The saturation field of a spin-(1, 1, ½) Heisenberg strip with three sites, two triangles and two squares per cell

Each cell n ∈ ℤ has spins aₙ, bₙ and cₙ of lengths 1, 1 and ½ (ħ = 1), and

H = H₀ − h Sᶻ_total, with H₀ = Σₙ [0.5 aₙ·bₙ + aₙ·cₙ + aₙ·aₙ₊₁ − bₙ·cₙ − bₙ·aₙ₊₁ + cₙ·bₙ₊₁].

Bracket h_sat, the least h at which the polarized state is a ground state.

Bounds are rounded outwards (lower ones down, upper ones up), but values after ≈ are rounded to the nearest.

The polarized state has ⟨H₀⟩ = 0.5 × 1 + 2 × 1/2 + 1 − 1/2 − 1 = 1 per cell. A magnon (one spin lowered by a step) of momentum k costs an eigenvalue of h + T, where the Hermitian matrix T has

T_aa = −2 + 2 cos k, T_bb = 0.5, T_cc = −1, T_ab = 0.5 − e^(−ik), T_ac = 0.5√2, T_bc = √2 (−0.5 + 0.5 e^(−ik)).

With u = cos k, det(h + T) = h³ + 2uh² − 2.5h² + uh − 2.25h − 4.5u + 4.5. This is h(h² − 0.5h − 1.25) at k = 0 and h³ − 4.5h² − 3.25h + 9 at k = π. Over all k, the largest root in h occurs at k = π. Below it a magnon lowers the energy, so h_sat ≥ h₁ ≈ 4.78615.

For each spin let ν = s − Sᶻ and β = S⁺/√(2s). Then, summing the quadratic form over sites, H = const + β†(h + T)β + V, with

V = Σₙ [0.5 ν(aₙ)ν(bₙ) + ν(aₙ)ν(cₙ) + ν(aₙ)ν(aₙ₊₁) − ν(bₙ)ν(cₙ) − ν(bₙ)ν(aₙ₊₁) + ν(cₙ)ν(bₙ₊₁) + (h − 2) ν(aₙ)(ν(aₙ) − 1)/2 + (h + 0.5) ν(bₙ)(ν(bₙ) − 1)/2].

Magnons attract through ν(bₙ)ν(cₙ) and ν(bₙ)ν(aₙ₊₁), so h₁ might not suffice.

From above, H is the sum of the translates of

K = (1/4) (a₁·b₁ + a₂·b₂) + a₁·c₁ + a₁·a₂ − b₁·c₁ − b₁·a₂ + c₁·b₂ − h[(1/2) (aᶻ₁ + aᶻ₂ + bᶻ₁ + bᶻ₂) + cᶻ₁],

whose polarized state lies below all its states with 1, 2, 3 and 4 magnons beyond h ≈ 5.111, 4.323, 3.491 and 2.914 respectively (no larger number needs more than the highest of these), so h_sat ≤ 5.111. Adding to K the best terms that cancel between translates gives 4.78616.

So 4.78615 ≤ h_sat ≤ 4.78616, which is within 0.00001 of h₁. The upper bound comes from K with the best terms added, by a separate certificate that is not printed.

With coupling g on aₙ·cₙ + aₙ·aₙ₊₁ + cₙ·bₙ₊₁, the cluster c₁…c₃ confirms each h₁ as h_sat to 0.00001:

g | h₁ | reached at
0.25 | 1.7315 | k = π
0.5 | 2.6871 | k = π
1.5 | 7.0048 | k = π
2 | 9.2758 | k = π
3 | 13.8854 | k = π